Local energies for hard-core bosons on a graph of seven sites and 14 bonds

The bonds ⟨ij⟩ are 1–2, 1–3, 1–4, 2–3, 2–4, 3–4, 3–5, 3–6, 4–5, 4–6, 4–7, 5–6, 5–7, 6–7. N bosons, at most one to a site, have H = Σ [V nᵢnⱼ − t(bᵢ†bⱼ + bⱼ†bᵢ)]. Enclose the lowest eigenvalue E₀ for
  (a) N = 2; t = 2 on 3–4, 5–7, 6–7 and 1 elsewhere; V = 1 on 1–4, 2–4, 3 on 1–2, 1–3, 2–3, 4–7 and −2 elsewhere
  (b) N = 2; t = 1 on 4–7, 2 on 1–4, 2–4, 3–5, 3–6 and 3 elsewhere; V = 8 on 1–2, 1–3, 2–3, −2 on 3–4, 4–5, 4–6 and −1 elsewhere

Bounds are rounded outwards (lower ones down, upper ones up). Percentages come from the rounded numbers as printed.

(a) No off-diagonal element is positive, so by Perron–Frobenius some ground state is nonnegative and has every symmetry. Up to the site permutations (1 2) and (5 6), the amplitudes (with their weights) are ψ₁ on 1100000 (1), ψ₂ on 1010000 (2), ψ₃ on 1001000 (2), ψ₄ on 1000100 (4), ψ₅ on 1000001 (2), ψ₆ on 0011000 (1), ψ₇ on 0010100 (2), ψ₈ on 0010001 (1), ψ₉ on 0001100 (2), ψ₁₀ on 0001001 (1), ψ₁₁ on 0000110 (1), ψ₁₂ on 0000101 (2). The weight w counts the configurations that share an amplitude. H is symmetric for the squared norm Σ wψ², and ⟨H⟩ = Σ wψ(Hψ)/Σ wψ². On the amplitudes, H acts as
  (Hψ)₁ = 3ψ₁ − 2ψ₂ − 2ψ₃
  (Hψ)₂ = −ψ₁ + 2ψ₂ − 2ψ₃ − 2ψ₄ − ψ₆
  (Hψ)₃ = −ψ₁ − 2ψ₂ − 2ψ₄ − ψ₅ − ψ₆
  (Hψ)₄ = −ψ₂ − ψ₃ − 2ψ₄ − 2ψ₅ − ψ₇ − ψ₉
  (Hψ)₅ = −ψ₃ − 4ψ₄ − ψ₅ − ψ₈ − ψ₁₀
  (Hψ)₆ = −2ψ₂ − 2ψ₃ − 2ψ₆ − 2ψ₇ − ψ₈ − 2ψ₉
  (Hψ)₇ = −2ψ₄ − ψ₆ − 3ψ₇ − 2ψ₈ − 2ψ₉ − ψ₁₁
  (Hψ)₈ = −2ψ₅ − ψ₆ − 4ψ₇ − 2ψ₁₀ − 2ψ₁₂
  (Hψ)₉ = −2ψ₄ − ψ₆ − 2ψ₇ − 3ψ₉ − 2ψ₁₀ − ψ₁₁ − ψ₁₂
  (Hψ)₁₀ = −2ψ₅ − 2ψ₈ − 4ψ₉ + 3ψ₁₀ − 2ψ₁₂
  (Hψ)₁₁ = −2ψ₇ − 2ψ₉ − 2ψ₁₁ − 4ψ₁₂
  (Hψ)₁₂ = −ψ₈ − ψ₉ − ψ₁₀ − 2ψ₁₁ − 3ψ₁₂
The row sums are −1, −4, −7, −8, −8, −11, −11, −11, −12, −7, −10, −8, so E₀ ≥ −12 (Gershgorin).

For any positive ψ, the lowest level is a weighted average of the entry-by-entry ratios Hψ/ψ, as the overlap of ψ with that nonnegative ground state shows. So the least ratio is a lower bound (Barta), while ⟨H⟩ is an upper bound. ψ = (1, 2, 2, 3, 3, 5, 6, 6, 6, 4, 5, 4) gives Hψ = (−5, −12, −19, −28, −27, −48, −58, −51, −58, −38, −50, −38), with ratios of about −5, −6, −9.5, −9.33, −9, −9.6, −9.67, −8.5, −9.67, −9.5, −10, −9.5. The least gives E₀ ≥ −10, and ⟨H⟩ = (−5 − 48 − 76 − 336 − 162 − 240 − 696 − 306 − 696 − 152 − 250 − 304)/(1 + 8 + 8 + 36 + 18 + 25 + 72 + 36 + 72 + 16 + 25 + 32) = −3271/349 ≤ −9.3724.

ψ = (2, 4, 5, 8, 8, 14, 18, 16, 18, 12, 16, 12) gives Hψ = (−12, −34, −48, −77, −73, −134, −168, −150, −172, −108, −152, −114), with ratios of about −6, −8.5, −9.6, −9.625, −9.125, −9.57, −9.33, −9.375, −9.56, −9, −9.5, −9.5. The least gives E₀ ≥ −77/8 = −9.625, and ⟨H⟩ = (−24 − 272 − 480 − 2464 − 1168 − 1876 − 6048 − 2400 − 6192 − 1296 − 2432 − 2736)/(4 + 32 + 50 + 256 + 128 + 196 + 648 + 256 + 648 + 144 + 256 + 288) ≤ −9.4246.

Hence −9.625 ≤ E₀ ≤ −9.4246, a gap of 2.7% of the trial energy's depth below the best unsymmetrized configuration (at −2). Numerically (uncertified) E₀ ≈ −9.4295, so the lower bound has 98% of the slack.

(b) Now
  (Hψ)₁ = 8ψ₁ − 6ψ₂ − 4ψ₃
  (Hψ)₂ = −3ψ₁ + 5ψ₂ − 3ψ₃ − 4ψ₄ − 2ψ₆
  (Hψ)₃ = −2ψ₁ − 3ψ₂ − 4ψ₃ − 6ψ₄ − ψ₅ − 3ψ₆
  (Hψ)₄ = −2ψ₂ − 3ψ₃ − 6ψ₄ − 3ψ₅ − 3ψ₇ − 2ψ₉
  (Hψ)₅ = −ψ₃ − 6ψ₄ − 3ψ₅ − 3ψ₈ − 2ψ₁₀
  (Hψ)₆ = −4ψ₂ − 6ψ₃ − 2ψ₆ − 6ψ₇ − ψ₈ − 4ψ₉
  (Hψ)₇ = −6ψ₄ − 3ψ₆ − 4ψ₇ − 3ψ₈ − 3ψ₉ − 2ψ₁₁
  (Hψ)₈ = −6ψ₅ − ψ₆ − 6ψ₇ − 3ψ₁₀ − 4ψ₁₂
  (Hψ)₉ = −4ψ₄ − 2ψ₆ − 3ψ₇ − 5ψ₉ − 3ψ₁₀ − 3ψ₁₁ − ψ₁₂
  (Hψ)₁₀ = −4ψ₅ − 3ψ₈ − 6ψ₉ − ψ₁₀ − 6ψ₁₂
  (Hψ)₁₁ = −4ψ₇ − 6ψ₉ − ψ₁₁ − 6ψ₁₂
  (Hψ)₁₂ = −2ψ₈ − ψ₉ − 3ψ₁₀ − 3ψ₁₁ − 4ψ₁₂
The row sums are −2, −7, −19, −19, −15, −23, −21, −20, −21, −20, −17, −13, so E₀ ≥ −23.

ψ = (2, 2, 4, 4, 3, 5, 5, 4, 5, 4, 4, 3) gives Hψ = (−12, −34, −68, −74, −57, −96, −94, −77, −93, −76, −72, −49), with ratios of about −6, −17, −17, −18.5, −19, −19.2, −18.8, −19.25, −18.6, −19, −18, −16.33. The least gives E₀ ≥ −77/4 = −19.25, and ⟨H⟩ = (−24 − 136 − 544 − 1184 − 342 − 480 − 940 − 308 − 930 − 304 − 288 − 294)/(4 + 8 + 32 + 64 + 18 + 25 + 50 + 16 + 50 + 16 + 16 + 18) = −5774/317 ≤ −18.2145.

ψ = (4, 6, 12, 14, 12, 18, 19, 16, 18, 15, 14, 10) gives Hψ = (−52, −110, −224, −261, −210, −334, −344, −289, −336, −279, −258, −177), with ratios of about −13, −18.33, −18.67, −18.64, −17.5, −18.56, −18.11, −18.06, −18.67, −18.6, −18.43, −17.7. The least gives E₀ ≥ −56/3 ≥ −18.6667, and ⟨H⟩ = (−208 − 1320 − 5376 − 14616 − 5040 − 6012 − 13072 − 4624 − 12096 − 4185 − 3612 − 3540)/(16 + 72 + 288 + 784 + 288 + 324 + 722 + 256 + 648 + 225 + 196 + 200) ≤ −18.3381.

Hence −18.6667 ≤ E₀ ≤ −18.3381, a gap of 2.0% of the trial energy's depth below the best unsymmetrized configuration (at −2). Numerically E₀ ≈ −18.3517, so the lower bound has 96% of the slack.